The minimal polynomial of five Pauli strings on three qubits

Each site has a spin ½ with Pauli matrices X, Y, Z, and a string is a product of these. Without writing a matrix, find the lowest eigenvalue E₀ of
  (a) H = −3Z₁Z₂ − 2X₂X₃ + 3Z₂X₃ + 2X₁Z₂X₃ − 3Z₁X₂Z₃
  (b) H = Z₁Z₂ − X₂X₃ + 2Z₂X₃ + 2X₁Z₂X₃ − Z₁X₂Z₃
  (c) H = −2Z₁Z₂ + X₂X₃ + Z₂X₃ − 2X₁Z₂X₃ − Z₁X₂Z₃

Bounds are rounded outwards (lower ones down, upper ones up). Percentages come from the rounded numbers as printed, and are rounded up.

(a) In H², only commuting pairs leave cross terms:
  2(−3Z₁Z₂)(3Z₂X₃) = −18Z₁X₃
  2(3Z₂X₃)(2X₁Z₂X₃) = 12X₁
  2(3Z₂X₃)(−3Z₁X₂Z₃) = −18Z₁Y₂Y₃
Multiplying on,
  H² = 35 − 18Z₁X₃ + 12X₁ − 18Z₁Y₂Y₃
  H³ = −159Z₁Z₂ − 70X₂X₃ + 237Z₂X₃ + 106X₁Z₂X₃ − 159Z₁X₂Z₃ + 36Z₁X₂ − 24X₁X₂X₃ − 36Z₁Z₂Z₃
  H⁴ = 2017 − 1260Z₁X₃ + 840X₁ − 1260Z₁Y₂Y₃

Try H⁴ = a + bH + cH² + dH³. Four of the coefficients require
  Z₁X₃: −18c = −1260
  Z₁X₂: 36d = 0
  constant: a + 35c = 2017
  Z₁Z₂: −3b − 159d = 0
The only solution is a = −433, b = 0, c = 70, d = 0, and it fits every string. No lower degree works, so the eigenvalues are exactly the roots of x⁴ − 70x² + 433. The largest x² is 35 + 6√22 ≈ 63.1425, so E₀ = −√(35 + 6√22).

For comparison, take the state (unnormalized, with Z = 1 on ↑):
  4|↑↑↑⟩ − 4|↑↑↓⟩ + |↑↓↓⟩ + 2|↓↑↑⟩ − 3|↓↑↓⟩ − 4|↓↓↑⟩ − 3|↓↓↓⟩ on sites 1, 2 and 3, with ⟨Z₁Z₂⟩ = 43/71, ⟨X₂X₃⟩ = 20/71, ⟨Z₂X₃⟩ = −68/71, ⟨X₁Z₂X₃⟩ = −32/71, ⟨Z₁X₂Z₃⟩ = 42/71
This gives ⟨H⟩ = −3·(43/71) − 2·(20/71) + 3·(−68/71) + 2·(−32/71) − 3·(42/71) = −563/71 ≤ −7.9295. So −7.9463 ≤ E₀ ≤ −7.9462, and that state misses at most 0.22% of E₀.

(b) The cross terms are
  2(Z₁Z₂)(2Z₂X₃) = 4Z₁X₃
  2(2Z₂X₃)(2X₁Z₂X₃) = 8X₁
  2(2Z₂X₃)(−Z₁X₂Z₃) = −4Z₁Y₂Y₃
Multiplying on,
  H² = 11 + 4Z₁X₃ + 8X₁ − 4Z₁Y₂Y₃
  H³ = 19Z₁Z₂ − 11X₂X₃ + 46Z₂X₃ + 38X₁Z₂X₃ − 19Z₁X₂Z₃ − 4Z₁X₂ − 8X₁X₂X₃ − 4Z₁Z₂Z₃
  H⁴ = 217 + 88Z₁X₃ + 176X₁ − 88Z₁Y₂Y₃

Try H⁴ = a + bH + cH² + dH³. Four of the coefficients require
  Z₁X₃: 4c = 88
  Z₁X₂: −4d = 0
  constant: a + 11c = 217
  Z₁Z₂: b + 19d = 0
The only solution is a = −25, b = 0, c = 22, d = 0, which fits every string and gives x⁴ − 22x² + 25. The largest x² is 11 + 4√6 ≈ 20.7980, so E₀ = −√(11 + 4√6).

For comparison, start from the uniform mixture with Z₁Z₂ = Z₂X₃ = −1. With c = cos θ and s = sin θ, U = exp(iθG/2) has U†PU = cP + i·sPG if P anticommutes with G. Apply U in turn for
  G = Y₁X₃, c₁ = 3/5, s₁ = −4/5
  G = Y₂Z₃, c₂ = 21/29, s₂ = 20/29
  G = Y₂, c₃ = 40/41, s₃ = 9/41
Only products of the fixed strings have nonzero means in the starting state, so ⟨Z₁Z₂⟩ = −c₁c₂c₃ = −504/1189, ⟨X₂X₃⟩ = s₃ = 9/41, ⟨Z₂X₃⟩ = −c₃ = −40/41, ⟨X₁Z₂X₃⟩ = s₁c₃ = −32/41, ⟨Z₁X₂Z₃⟩ = c₁s₂c₃ = 480/1189. This gives ⟨H⟩ = −504/1189 − 9/41 + 2·(−40/41) + 2·(−32/41) − 480/1189 = −5421/1189 ≤ −4.5592. So −4.5605 ≤ E₀ ≤ −4.5604, and that state misses at most 0.029% of E₀.

(c) The cross terms are
  2(−2Z₁Z₂)(Z₂X₃) = −4Z₁X₃
  2(Z₂X₃)(−2X₁Z₂X₃) = −4X₁
  2(Z₂X₃)(−Z₁X₂Z₃) = −2Z₁Y₂Y₃
Multiplying on,
  H² = 11 − 4Z₁X₃ − 4X₁ − 2Z₁Y₂Y₃
  H³ = −26Z₁Z₂ + 11X₂X₃ + 29Z₂X₃ − 26X₁Z₂X₃ − 13Z₁X₂Z₃ − 4Z₁X₂ − 4X₁X₂X₃ + 2Z₁Z₂Z₃
  H⁴ = 157 − 88Z₁X₃ − 88X₁ − 44Z₁Y₂Y₃

Try H⁴ = a + bH + cH² + dH³. Four of the coefficients require
  Z₁X₃: −4c = −88
  Z₁X₂: −4d = 0
  constant: a + 11c = 157
  Z₁Z₂: −2b − 26d = 0
The only solution is a = −85, b = 0, c = 22, d = 0, which fits every string and gives x⁴ − 22x² + 85 = (x² − 17)(x² − 5). The factor x² − 17 first vanishes at −√17 ≈ −4.12 and x² − 5 first vanishes at −√5 ≈ −2.24. The lowest root is −√17 ≈ −4.1231.

Dividing out that root leaves q(x) = x³ − √17 x² − 5x + 5√17, with q(E₀) = −24√17, and the projector on the lowest level is
  q(H)/q(E₀) = (1/4)[1 + (8√17/51)Z₁Z₂ − (√17/17)X₂X₃ − (4√17/17)Z₂X₃ + (8√17/51)X₁Z₂X₃ + (4√17/51)Z₁X₂Z₃ − (2/3)Z₁X₃ − (2/3)X₁ − (1/3)Z₁Y₂Y₃ + (2√17/51)Z₁X₂ + (2√17/51)X₁X₂X₃ − (√17/51)Z₁Z₂Z₃].
Its trace is 8·(1/4) = 2, the number of ground states, and each coefficient in the bracket is that string's mean over them. As a check, ⟨H⟩ = −2·(8√17/51) − √17/17 − 4√17/17 − 2·(8√17/51) − 4√17/51 = −√17.